Grand potential of free fermions on a two-dimensional net with coordination 4 and 6 at T = 1/2

The infinite net has sites A, B, C and D in each cell (r₁,r₂). The bonds are A–B, A–C, A–C(1,0), A–C(0,−1), A–D, A–D(0,−1), B–C, B–D, B–D(−1,−1), C–D, C–D(−1,0) and their translates, where a bare letter means cell 0. Spinless fermions hop with the one-particle matrix h, whose elements are −1 on every bond, with site energies 2 measured from the chemical potential. With Boltzmann's constant 1, bound W = 1 − T ln 2 − Ω, where Ω is the grand potential per site.

Bounds are rounded outwards (lower ones down, upper ones up), and the gaps between them come from the printed numbers.

Over h's eigenvalues ε, Ω = ⟨ε⟩/2 − T⟨ln 2cosh(ε/2T)⟩. So W is the mean of g(x) = (1/2) ln cosh(√x) over the spectrum of x = h². As a sum of T ln(1 + x/ν²) over Matsubara frequencies ν, g has derivatives of alternating sign. The largest absolute row sum of h is 8, so x ≤ 64.

Summing the squares in a row of hᵏ gives the diagonal of h²ᵏ.
At A and C, h²: 2² + 6×1² = 10; h⁴: 10² + 3×3² + 7×2² + 9×1² = 164; h⁶: 34² + 3×20² + 15² + 13² + 3×8² + 3×7² + 2×4² + 6×3² + 11×2² + 9×1² = 3228.
At B, h²: 2² + 4×1² = 8; h⁴: 8² + 4² + 7×2² + 6×1² = 114; h⁶: 26² + 23² + 3×13² + 4×8² + 2×4² + 8×3² + 8×2² + 8×1² = 2112; h⁸: 114² + 96² + 2×54² + 2×52² + 46² + 2×44² + 2×28² + 2×19² + 2×15² + 8×12² + 2×6² + 9×4² + 4×3² + 10×2² + 8×1² = 43632.
At D, h²: 2² + 6×1² = 10; h⁴: 10² + 4² + 2×3² + 3×2² + 14×1² = 160; h⁶: 34² + 23² + 2×20² + 13² + 2×8² + 2×7² + 4×3² + 14×2² + 12×1² = 2984; h⁸: 160² + 96² + 2×79² + 2×50² + 46² + 2×28² + 2×20² + 2×19² + 2×14² + 6×13² + 2×11² + 2×8² + 2×6² + 2×5² + 11×4² + 8×3² + 12×2² + 4×1² = 59702.

For k = 0, 1, …, the moments mₖ = ⟨xᵏ⟩ begin 1, 19/2, 301/2, 2888, 120389/2, 1307857, 29130158, 1319963307/2. The means of (64 − x)xᵏ begin 109/2, 915/2, 6744, 249275/2, 2544591, 54572690.

A Gauss, Radau or Lobatto rule replaces the spectrum by a few weighted nodes with the same moments up to order K, fixing none, one or both ends of x's range as nodes. The others are the roots of a polynomial that is orthogonal under the weight which vanishes at those ends. The rule integrates a Hermite interpolant of g, whose remainder has one sign, so rules with a node at 0 give lower bounds and the others upper bounds.
K = 1: Lobatto gives (109/128) g(0) + (19/128) g(64), so W ≥ 0.542.
   Gauss gives g(19/2), so W ≤ 1.196.
K = 2: Radau gives (241/602) g(0) + (361/602) g(301/19), so W ≥ 0.985.
   Radau gives 0.9801 g(915/109) + 0.01988 g(64) ≈ 1.082 + 0.073, so W ≤ 1.155.
K = 3: Lobatto gives 0.3666 g(0) + 0.6301 g(4496/305) + 0.003318 g(64) ≈ 0 + 0.991 + 0.012, so W ≥ 1.003.
   Gauss, from the roots of 241x² − 5833x + 19143, gives 0.6589 g(3.915) + 0.3411 g(20.29) ≈ 0.430 + 0.650, so W ≤ 1.080.
K = 4: Radau, from the roots of 19143x² − 548815x + 2874913, gives 0.1886 g(0) + 0.5490 g(6.898) + 0.2624 g(21.77) ≈ 0 + 0.532 + 0.521, so W ≥ 1.053.
   Radau, from the roots of 632967x² − 14829455x + 46160481, gives 0.6390 g(3.696) + 0.36072 g(19.733) + 0.0003209 g(64) ≈ 0.3995 + 0.6762 + 0.0012, so W ≤ 1.077.
K = 5: Lobatto, from the roots of x² − 28.041x + 140.92, gives 0.1769 g(0) + 0.54842 g(6.560) + 0.27464 g(21.48) + 4.2051×10⁻⁵ g(64) ≈ 0 + 0.514 + 0.541 + 0.0002, so W ≥ 1.055.
   Gauss, from the roots of 1084384x³ − 38728005x² + 347756349x − 606821555, gives 0.4462 g(2.293) + 0.3424 g(10.78) + 0.2114 g(22.64) ≈ 0.194 + 0.444 + 0.430, so W ≤ 1.068.

Gaps are relative to the last row's midpoint, W ≈ 1.06, and some odd K are skipped.
K | W ≥ | W ≤ | gap/W
6 | 1.0611 | 1.0664 | 0.50%
7 | 1.0614 | 1.0641 | 0.25%
8 | 1.0627 | 1.0639 | 0.11%
10 | 1.06303 | 1.06332 | 0.027%
12 | 1.063112 | 1.063184 | 0.0068%
14 | 1.063131 | 1.063150 | 0.0018%
16 | 1.0631366 | 1.0631413 | 0.00044%
18 | 1.0631381 | 1.0631394 | 0.00012%
19 | 1.06313817 | 1.06313882 | 6.1×10⁻⁵%
These rules and 20 exact moments took 0.2 s. The high-temperature series begins 19/8 − 301/48 + 1444/45 − 2046613/10080 ≈ −174.8, with growing terms. At K = 8, knowing only x ≤ 128 gives W ≤ 1.0640, and having no ceiling W ≤ 1.0641, which multiply the gap by 1.1 and 1.2.

Now reverse the hopping's sign on the bond A–C and its translates.
At A and C, h²: 2² + 6×1² = 10; h⁴: 10² + 6² + 4² + 4×3² + 3×2² + 8×1² = 208; h⁶: 42² + 31² + 23² + 3×18² + 16² + 11² + 2×10² + 2×9² + 7² + 6² + 4² + 7×3² + 2×2² + 7×1² = 5144.
At B, h²: 2² + 4×1² = 8; h⁴: 8² + 3×4² + 5×2² + 6×1² = 138; h⁶: 30² + 3×23² + 4×10² + 9² + 6×4² + 6×3² + 4×2² + 10×1² = 3144.
At D, h²: 2² + 6×1² = 10; h⁴: 10² + 4² + 4×3² + 3×2² + 12×1² = 176; h⁶: 38² + 23² + 2×18² + 2×16² + 2×11² + 9² + 2×7² + 2×4² + 8×3² + 6×2² + 6×1² = 3688.
The moments become 1, 19/2, 365/2, 4280, 218181/2, 2914017, …, first differing at m₂. With the same K for both models, it takes K = 4 to prove that this raises Ω, by W ≤ 1.024 against the old bound, W ≥ 1.053.